Squares of differential operators for a quartic dispersion

(a) On the line, with p = −i d/dx, let H = p⁴ + 3p² + 4x⁴. Enclose E₀, the infimum of ⟨H⟩.
(b) As in (a), with H = p⁴ + 4p² + 4x⁴.
(c) As in (a), with H = p⁴ + 6p² + 4x⁴.

Bounds are rounded outwards (lower ones down, upper ones up). Gaps and percentages come from the rounded numbers as printed.

(a) H is real, so take ψ real. Products are reduced by parts: ∫fψψ′ = −½∫f′ψ², ∫fψ′ψ″ = −½∫f′ψ′² and ∫fψψ″ = ∫(½f″ψ² − fψ′²).

The squares
  ‖ψ″ + (1/2)ψ‖² = ⟨p⁴ − p² + 1/4⟩
  4‖x²ψ − (1/2)ψ‖² = ⟨4x⁴ − 4x² + 1⟩
  4‖ψ′ + xψ‖² = ⟨4p² + 4x² − 4⟩
add up to ⟨H − 11/4⟩, so E₀ ≥ 11/4 = 2.75.

Mixing xψ′ into the squares does better:
  ‖ψ″ + 2x²ψ + 2xψ′ + (2/3)ψ‖² = ⟨p⁴ − (10/3)p² + 4x⁴ − (28/3)x² + 28/9⟩
  (19/3)‖ψ′ + (23/19)xψ‖² = ⟨(19/3)p² + (529/57)x² − 23/3⟩
  (1/19)‖xψ‖² = ⟨(1/19)x²⟩
These add up to ⟨H − 41/9⟩, so E₀ ≥ 41/9 > 4.555.

The state e^(−2x²/3) has ⟨p⁴⟩ = 4/3, ⟨p²⟩ = 2/3 and ⟨x⁴⟩ = 27/64, so E₀ ≤ 4/3 + 2 + 27/16 = 241/48 < 5.021.

The state (1 + x²/3)e^(−5x²/6) has ⟨p⁴⟩ = 1475/1476, ⟨p²⟩ = 145/246 and ⟨x⁴⟩ = 423/820, so E₀ ≤ 1475/1476 + 145/82 + 423/205 = 35653/7380 < 4.832.

So 4.555 ≤ E₀ ≤ 4.832, a gap of 5.8% of the height above the least value of H's Weyl symbol (4.77). Numerically (uncertified) E₀ ≈ 4.7652. On the same scale the lower bounds 2.750 and 4.555 miss it by 42% and 4.4%, and the upper bounds 5.021 and 4.832 by 5.4% and 1.4%.

(b) The squares
  ‖ψ″ + (1/2)ψ‖² = ⟨p⁴ − p² + 1/4⟩
  4‖x²ψ − (5/8)ψ‖² = ⟨4x⁴ − 5x² + 25/16⟩
  5‖ψ′ + xψ‖² = ⟨5p² + 5x² − 5⟩
add up to ⟨H − 51/16⟩, so E₀ ≥ 51/16 > 3.187.

Mixing xψ′ into the squares does better:
  ‖ψ″ + 2x²ψ + 2xψ′ + (3/5)ψ‖² = ⟨p⁴ − (16/5)p² + 4x⁴ − (48/5)x² + 79/25⟩
  (36/5)‖ψ′ + (41/36)xψ‖² = ⟨(36/5)p² + (1681/180)x² − 41/5⟩
  (47/180)‖xψ‖² = ⟨(47/180)x²⟩
These add up to ⟨H − 126/25⟩, so E₀ ≥ 126/25 = 5.04.

The state e^(−5x²/8) has ⟨p⁴⟩ = 75/64, ⟨p²⟩ = 5/8 and ⟨x⁴⟩ = 12/25, so E₀ ≤ 75/64 + 5/2 + 48/25 = 8947/1600 < 5.592.

The state (1 + x²/3)e^(−5x²/6) has ⟨p⁴⟩ = 1475/1476, ⟨p²⟩ = 145/246 and ⟨x⁴⟩ = 423/820, so E₀ ≤ 1475/1476 + 290/123 + 423/205 = 40003/7380 < 5.421.

So 5.040 ≤ E₀ ≤ 5.421, a gap of 7.1% of the height above the least value of H's Weyl symbol (5.36). Numerically (uncertified) E₀ ≈ 5.3594. On the same scale the lower bounds 3.187 and 5.040 miss it by 41% and 6.0%, and the upper bounds 5.592 and 5.421 by 4.3% and 1.1%.

(c) The squares
  ‖ψ″ + (1/2)ψ‖² = ⟨p⁴ − p² + 1/4⟩
  4‖x²ψ − (9/16)ψ‖² = ⟨4x⁴ − (9/2)x² + 81/64⟩
  7‖ψ′ + (11/14)xψ‖² = ⟨7p² + (121/28)x² − 11/2⟩
  (5/28)‖xψ‖² = ⟨(5/28)x²⟩
add up to ⟨H − 255/64⟩, so E₀ ≥ 255/64 > 3.984.

Mixing xψ′ into the squares does better:
  ‖ψ″ + 2x²ψ + 2xψ′ + (2/3)ψ‖² = ⟨p⁴ − (10/3)p² + 4x⁴ − (28/3)x² + 28/9⟩
  (28/3)‖ψ′ + xψ‖² = ⟨(28/3)p² + (28/3)x² − 28/3⟩
These add up to ⟨H − 56/9⟩, so E₀ ≥ 56/9 > 6.222.

The state e^(−x²/2) has ⟨p⁴⟩ = 3/4, ⟨p²⟩ = 1/2 and ⟨x⁴⟩ = 3/4, so E₀ ≤ 3/4 + 3 + 3 = 27/4 = 6.75.

The state (1 + x²/2)e^(−7x²/8) has ⟨p⁴⟩ = 637/704, ⟨p²⟩ = 49/88 and ⟨x⁴⟩ = 4/7, so E₀ ≤ 637/704 + 147/44 + 16/7 = 32187/4928 < 6.532.

So 6.222 ≤ E₀ ≤ 6.532, a gap of 4.8% of the height above the least value of H's Weyl symbol (6.48). Numerically (uncertified) E₀ ≈ 6.4794. On the same scale the lower bounds 3.984 and 6.222 miss it by 39% and 4.0%, and the upper bounds 6.750 and 6.532 by 4.2% and 0.81%.